Barta's bound for the Heisenberg model on a ring of 18

For 18 spins 1/2, H = Σ Sᵢ·Sⱼ over 18 bonds: the path 1–2–…–18, 1–18. Bound the lowest energy E with total Sᶻ = 0, and the step from E to the lowest energy with Sᶻ = 1.

Bounds are rounded outwards (lower ones down, upper ones up) unless marked “about”. Errors and the step's range come from the printed bounds.

Rotating the sublattice {1,3,5,7,9,11,13,15,17} by π about z (Marshall) makes every exchange element −1/2, so E ≥ min Hψ/ψ for any ψ > 0 on the 48,620 configurations with 9 spins down. By Lieb–Mattis the ground state has spin (9 − 9)/2 = 0, so E is its energy. If a counts antiparallel bonds, ψ = 1 has Hψ/ψ = 4.5 − a. As a is at most 18 and averages 18×2×9×9/(18×17) = 162/17, −13.5 ≤ E ≤ −5.029.

Take ψ = tᵃ with t = 1.43. Exchanging an antiparallel bond's spins adds −½t^(the change in a) to the diagonal energy. The worst configuration at each a:
a | configurations | down spins of the worst | Hψ/ψ
18 | 2 | {1,3,5,7,9,11,13,15,17} | −4.5 − ½(18t⁻²) ≥ −8.902
16 | 144 | {1,2,4,6,8,10,12,14,16} | −3.5 − ½(t² + 2 + 13t⁻²) ≥ −8.702
14 | 2016 | {1,2,5,6,8,10,12,14,16} | −2.5 − ½(3t² + 2 + 9t⁻²) ≥ −8.768
12 | 9408 | {1,2,5,6,9,10,12,14,16} | −1.5 − ½(5t² + 2 + 5t⁻²) ≥ −8.835
10 | 17,640 | {1,2,5,6,9,10,13,14,16} | −0.5 − ½(7t² + 2 + t⁻²) ≥ −8.902
8 | 14,112 | {1,2,3,6,7,10,11,14,15} | 0.5 − ½(8t²) ≥ −7.680
6 | 4704 | {1…5,8,9,12,13} | 1.5 − ½(6t²) ≥ −4.635
4 | 576 | {1…7,10,11} | 2.5 − ½(4t²) ≥ −1.590
2 | 18 | {1…9} | 3.5 − ½(2t²) ≥ 1.455
So E ≥ −8.902. Raising t worsens the row a = 10, and lowering it a = 18. Numerically, those values of a hold 2.6% and 5.2% of the true state's weight.

For comparison, H is the sum of the stars of 2 bonds around {1,3,5,7,9,11,13,15,17}, with the minima −(2 + 2)/4, so E ≥ −9×1 = −9.

The eigenvector certifies −8.02275 ≤ E ≤ −8.02274. Barta's and Rayleigh's bounds, each optimized, with parameters counted after symmetry and errors relative to that upper end:
  tᵃ (1 parameter): −8.902 (11%) and −7.660 (4.5%)
  + pairs at distance 2 (2 parameters): −8.867 (11%) and −7.843 (2.2%)
  + all pairs (8 parameters, 0.1 s): −8.158 (1.7%) and −8.0192 (0.044%)
Rayleigh's best t is about 1.764, and at its unrounded value Barta's bound is about −12.5.

With 8 spins down, such functions give [−7.895, −7.7789]. So by them alone the singlet–triplet gap lies between −7.895 + 8.0192 = 0.1242 and −7.7789 + 8.158 = 0.3791. That sector's eigenvector certifies [−7.78150, −7.78149], and the two eigenvectors narrow the difference to [0.24124, 0.24126].